A two-electron ZnSe quantum dot in a magnetic field

Two electrons move in a continuous plane with ħω₀ = 5 meV of parabolic confinement and a perpendicular field of 4 T. ZnSe is modelled by one band with m* = 0.16, dielectric constant 9 and |g*| = 1.1, taking 1 hartree = 27211.4 meV and μ_B = 0.057884 meV/T as exact. Is the ground state a singlet or a triplet?

Bounds on ε, on energies and on the fields at which levels change order are rounded outwards (lower ones down, upper ones up). Percentages come from the printed bounds.

In meV, ½ħω_c = 0.057884 × 4/0.16 = 1.4471, ħω = √(5² + 1.4471²) = 5.2052, and the effective hartree is 27211.4 × 0.16/9² = 53.751. So the relative motion is p² + r²/4 + λ/r with λ = √(53.751/5.2052) = 3.2135. If λ/r raises its lowest level of angular momentum m by ε, the energy is 5.2052(2 + m + ε) − 1.4471m, less 1.1 × 0.057884 × 4 = 0.2547 for the triplets of odd m. Only m ≥ 0 can win.

In the free state, Bazley gives ε ≥ min(λ/⟨r⟩, 2), and first order ε ≤ λ⟨r⟩/(2m + 1). The tangent 1/r ≥ 3/2a − r²/2a³ leaves an oscillator.
m | ⟨r⟩ | Bazley | a | tangent | first order
0 | √(π/2) | 2.000 | 2 | 2.4101 + 1(√0.1966 − 1), so 1.853 | 4.028
1 | (3/2)√(π/2) | 1.709 | 2.4 | 2.0084 + 2(√0.5351 − 1), so 1.471 | 2.014
2 | (15/8)√(π/2) | 1.367 | 2.7 | 1.7853 + 3(√0.6735 − 1), so 1.247 | 1.511

Now let f be that state times n powers of r. Rayleigh–Ritz gives upper bounds, and the inner projection λ/r ≥ λ|g⟩⟨g|r|g⟩⁻¹⟨g|, on the functions g = (free Hamiltonian − energy)f, gives lower ones.
m | at λ = 0 | simple bounds | n = 8
0 | 10.410 | [20.820, 31.377] | [23.08962, 23.08963]
1 | 13.914 | [22.809, 24.398] | [23.02331, 23.02332]
2 | 17.927 | [25.042, 25.792] | [25.26063, 25.26064]
The tangent at a = 3 puts m = 3 above 27.147 even with the Zeeman term, and rises by about 3.1 for each further m. So the ground state is the m = 1 triplet, with the m = 0 singlet 0.06630 to 0.06632 meV higher. Of the listed m, the simple bounds would leave m = 0 and 1 open.

The first five m have these energies at other fields, where a higher m may lie lower.
B (T) | ħω | λ | m = 0 | m = 1 | m = 2 | m = 3 | m = 4
0 | √(25 + 0²) = 5.000 | 3.279 | [22.356, 22.357] | [23.907, 23.908] | [27.178, 27.179] | [31.146, 31.147] | [35.451, 35.452]
1 | √(25 + 0.3618²) = 5.013 | 3.274 | [22.403, 22.404] | [23.533, 23.534] | [26.517, 26.518] | [30.071, 30.072] | [34.089, 34.090]
2 | √(25 + 0.7236²) = 5.052 | 3.262 | [22.543, 22.544] | [23.264, 23.265] | [25.979, 25.980] | [29.142, 29.143] | [32.898, 32.899]
6 | √(25 + 2.171²) = 5.451 | 3.140 | [23.960, 23.961] | [23.146, 23.147] | [24.978, 24.979] | [26.789, 26.790] | [29.721, 29.722]
8 | √(25 + 2.894²) = 5.777 | 3.050 | [25.108, 25.109] | [23.582, 23.583] | [25.072, 25.073] | [26.320, 26.321] | [28.957, 28.958]
12 | √(25 + 4.341²) = 6.622 | 2.849 | [28.031, 28.032] | [25.173, 25.174] | [26.136, 26.137] | [26.432, 26.433] | [28.662, 28.663]

These selected pairs of levels provably change order:
m | n | between (T) | width/upper end | time
0 and 1 | 2 | 2.75 and 9.11 | 70% | 0.39 s
0 and 1 | 3 | 3.822 and 3.836 | 0.36% | 0.26 s
0 and 1 | 4 | 3.82749 and 3.82757 | 0.0021% | 0.21 s
0 and 1 | 6 | 3.82751 and 3.82752 | 0.00026% | 0.22 s
1 and 3 | 8 | 16.41917 and 16.41918 | 6.1×10⁻⁵% | 0.28 s
1 and 2 | 8 | 28.76009 and 28.76010 | 3.5×10⁻⁵% | 0.32 s